Bounds from concavity in the depleted Kondo model on the chain at n = 1/2

Spin-½ electrons move on an infinite one-dimensional lattice with sites A and B in each cell. Each site i of kind A also has a localized spin ½, labelled i′. Each cell's bonds, with the far end's cell offset in brackets, are A–B, B–A(1). Each site has two bonds.

  H = −Σ_bonds t T_ij + Σ_sites J_K S_i·S_i′,

with T_ij = Σ_σ (c†_iσ c_jσ + h.c.), n_i = n_i↑ + n_i↓ and S_i the spin at i. Here t = 1; J_K = 2 on A; J_K = 0 on B. There are n = 1/2 electrons per site, or 1 per cell, and e is the ground-state energy per site. Let x = 2 be the value of J_K where it is not zero. What do energy bounds at other values of x prove about w = ⟨∂H/∂x⟩ per site, in any ground state at x = 2?

Bounds on e and w are rounded outwards (lower ones down, upper ones up), and a tiny safety margin can shift even round values. Gaps come from the printed numbers.

Here w = 0.5⟨S_i·S_i′ on A⟩, averaged over equivalent terms. The ground state at x = 2 is a trial state at any other x, so e(x) ≤ e(2) + (x − 2)w. A lower bound at a larger x therefore limits w from below, and one at a smaller x from above.

Lower bounds come from Anderson's argument. In a symmetry-averaged state equivalent terms have equal means, so one cell of H − μ Σ n_i has the same mean as any cluster operator h with the same total coefficient for each type of term. That mean is at least the lowest level of h over all particle numbers. The coefficients are optimized on the sites A0 B0 A1, and then on A0 B0 A1 B1 A2, there with T_ij and S_i·S_j allowed on further pairs, in 0.5 s a point. Sites are named by position, so B1 is site B of cell 1. Upper bounds are from matrix-product states of bond dimension up to 56. The gap between the two is given relative to the energy that the upper bound gains over uncorrelated sites, filled at random so as to minimize just the on-site terms.

At x = 2, with sites numbered from 1 as listed, the coefficients on three sites, at μ = −2.075, round to
  h = −2(T_12 + T_23)/2 + 2(S_1·S_1′ + S_3·S_3′)/2 + 2.075(n_1 + n_3)/2 + 2.075 n_2.
With 0, 1, 2, … electrons the lowest levels are about 0.00, −0.401, −0.401, 0.50, 2.08, 5.02, 8.30. The proved minimum gives e ≥ [−0.4009 − 2.075]/2 ≥ −1.2380.

At x = 4, the coefficients on three sites, at μ = −3.29, round to
  h = −2(T_12 + T_23)/2 + 4(S_1·S_1′ + S_3·S_3′)/2 + 3.29(n_1 + n_3)/2 + 3.29 n_2.
The levels are about 0.00, −0.298, −0.299, 1.85, 4.64, 8.64, 13.16. The proved minimum gives e ≥ [−0.2992 − 3.29]/2 = −1.7946.

The table's other lower bounds, including all those on 5 sites, come from separate certificates that are not shown. Unless stated otherwise, what follows uses the better lower bound in each row.
x | lower bound, 3 sites | lower bound, 5 sites | upper bound | uncorrelated sites | gap
0 | −1.0001 | −0.9441 | – | – | –
0.5 | −1.0277 | −0.9531 | – | – | –
1 | −1.0723 | −0.9893 | −0.9664 | −0.3750 | 3.9%
1.5 | −1.1413 | −1.0683 | – | – | –
2 | −1.2380 | −1.1851 | −1.1820 | −0.7500 | 0.72%
3 | −1.4933 | −1.4666 | – | – | –
4 | −1.7946 | −1.7795 | −1.7788 | −1.5000 | 0.25%
6 | −2.4587 | −2.4526 | – | – | –
8 | −3.1605 | −3.1577 | – | – | –

The chords from x = 2 are:
  to 0: w ≤ (−1.1820 + 0.9441)/2 ≤ −0.118
  to 0.5: w ≤ (−1.1820 + 0.9531)/1.5 ≤ −0.152
  to 1: w ≤ (−1.1820 + 0.9893) ≤ −0.192
  to 1.5: w ≤ (−1.1820 + 1.0683)/0.5 ≤ −0.227
  to 3: w ≥ (−1.4666 + 1.1820) ≥ −0.285
  to 4: w ≥ (−1.7795 + 1.1820)/2 ≥ −0.299
  to 6: w ≥ (−2.4526 + 1.1820)/4 ≥ −0.318
  to 8: w ≥ (−3.1577 + 1.1820)/6 ≥ −0.330
So −0.285 ≤ w ≤ −0.227, from x = 3 and 1.5. The trial state has −0.260 (uncertified). With three sites the range is −0.307 to −0.109.

At x = 1 the best chords go to 1.5 and 0.5: w ≥ (−1.0683 + 0.9664)/0.5 ≥ −0.204 and w ≤ (−0.9664 + 0.9531)/0.5 ≤ −0.026, against −0.153 in the trial state.
At x = 4 the best chords go to 6 and 3: w ≥ (−2.4526 + 1.7788)/2 ≥ −0.337 and w ≤ (−1.7788 + 1.4666) ≤ −0.312, against −0.324 in the trial state.
Thus w falls by at least 0.108 from x = 1 to 4. Concavity also fills in the table: e(2.5) is at least the average of −1.1851 and −1.4666, so at least −1.3259, and at most −1.1820 + 0.5 × (−0.227) ≤ −1.2955.